Temple and Lehmann bounds for a power plus a logarithm in two dimensions, |m| = 1

In the continuum in two dimensions, H = −∇² + V(r) (ħ = 1, mass ½), with V(r) = r² + 0.2 ln r. Bound the lowest level E with |m| = 1, using N-term polynomials in r times r^(3/2) e^(−1.5r) or in r² times r^(3/2) e^(−0.5r²) as reduced radial functions. Errors are relative to the kinetic energy.

Bounds are rounded outwards (lower ones down, upper ones up), and Temple's parameter ρ is rounded down. Errors and the gap come from the printed numbers.

Temple's bound, E ≥ ⟨H⟩ − σ²/(ρ − ⟨H⟩) with σ² = ⟨H²⟩ − ⟨H⟩², follows from (H − E)(H − ρ) ≥ 0. It needs a ρ above ⟨H⟩ and no higher than the rest of this sector's spectrum. Interval arithmetic shows V + 0.75/r² ≥ 215.0458 + 0.00348096/sinh²(0.07r) − 215.061 sech²(0.07r). That Pöschl–Teller potential, a constant plus α²s(s − 1)/sinh²(αr) − α²b(b + 1) sech²(αr) with α = 0.07, s = 1.48 and b = 209, adds −α²(b − s − 2n)² to that constant for n nodes. It therefore has its second level at 215.0458 − (0.07·205.52)² ≈ 8.077, so take ρ = 8. For reference, node counting gives 4.04088796 < E < 4.04088797, with a kinetic energy near 2.05. The tables give the N-term Ritz upper bound, that state's variance and Temple bound, and Lehmann's lower bound. Brackets give errors from the middle of the node count's interval.

For u = r^(3/2) e^(−1.5r), Hu/u = 4.5/r − 2.25 + r² + 0.2 ln r. ⟨1/r⟩ = 1, ⟨r²⟩ = 20/9 ≈ 2.222222 and ⟨ln r⟩ ≈ 0.1575054, so ⟨H⟩ ≈ 4.503723. The square is 20.25/r² − 20.25/r + 5.0625 + 9r − 4.5r² + r⁴ + 0.04 ln²(r) + 1.8 ln(r)/r − 0.9 ln r + 0.4r² ln r, so ⟨H²⟩ ≈ 30.375 − 20.250 + 5.063 + 12.000 − 10.000 + 10.370 + 0.012 − 0.316 − 0.142 + 0.540 ≈ 27.652 and σ² ≈ 7.368. Temple subtracts 7.368/3.496 ≈ 2.108.
With u normalized and ru added, the matrices of 1, H and H² are S ≈ [[1, 1.33333], [1.33333, 2.22222]], H ≈ [[4.50372, 6.05311], [6.05311, 12.6404]] and G ≈ [[27.652, 31.7125], [31.7125, 98.2085]]. From the unrounded entries, Ritz's equation is λ² − 14.6408λ + 45.6493 ≈ 0. Lehmann's bound, the best Temple bound in the span, is the root below ρ of det(G − ρH − λ(H − ρS)), here λ² − 30.3866λ + 76.7024 ≈ 0.
N | Ritz | its σ² | its Temple bound | Lehmann
1 | 4.51 (23%) | 7.37 | 2.39 (81%) | 2.39 (81%)
2 | 4.51 (23%) | 7.59 | 2.33 (83%) | 2.77 (62%)
3 | 4.17 (6.3%) | 1.89 | 3.67 (18%) | 3.85 (9.3%)
4 | 4.070 (1.4%) | 1.16 | 3.77 (13%) | 3.949 (4.5%)
6 | 4.0522 (0.55%) | 0.406 | 3.949 (4.5%) | 4.014 (1.3%)
8 | 4.0425 (0.079%) | 0.128 | 4.010 (1.5%) | 4.0319 (0.44%)
At N = 8 (0.2 s), the Ritz state's innermost 1% of probability carries 76% of σ², and its outermost 1% carries 8%.

For u = r^(3/2) e^(−0.5r²), Hu/u = 4 + 0.2 ln r. ⟨ln r⟩ ≈ 0.21139217, so ⟨H⟩ ≈ 4.042278434. The square is 16 + 0.04 ln²(r) + 1.6 ln r, so ⟨H²⟩ ≈ 16.0000000000 + 0.0082368066 + 0.3382274681 ≈ 16.34646427 and σ² ≈ 0.0064493. Temple subtracts 0.0064493/3.9577 ≈ 0.001630.
Adding r²u gives S ≈ [[1, 2], [2, 6]], H ≈ [[4.04228, 8.18456], [8.18456, 32.7537]] and G ≈ [[16.3465, 33.9014], [33.9014, 201.218]]. From the unrounded entries, Ritz's equation is λ² − 12.134557λ + 32.706243 ≈ 0. Lehmann's is λ² − 12.228517λ + 33.084327 ≈ 0.
N | Ritz | its σ² | its Temple bound | Lehmann
1 | 4.042279 (0.068%) | 0.006449 | 4.04064 (0.012%) | 4.04064 (0.012%)
2 | 4.041045 (0.0077%) | 0.00158 | 4.04064 (0.012%) | 4.04065 (0.012%)
3 | 4.0409308 (0.0021%) | 0.000677 | 4.04075 (0.0067%) | 4.04076 (0.0062%)
4 | 4.0409052 (0.00084%) | 0.000372 | 4.040811 (0.0038%) | 4.040811 (0.0038%)
6 | 4.0408928 (0.00024%) | 0.000161 | 4.040852 (0.0018%) | 4.040852 (0.0018%)
8 | 4.0408900 (0.000099%) | 0.0000893 | 4.040867 (0.0010%) | 4.040867 (0.0010%)
At N = 8 (0.1 s), the Ritz state's innermost 1% of probability carries 60% of σ², and its outermost 1% carries 8%. The node count's ρ = 8.09 would take Lehmann's bound to 4.040868 (0.00097%).

With ρ = 8, the tables give at best 4.040867 ≤ E ≤ 4.0408900, a gap of 0.0011%.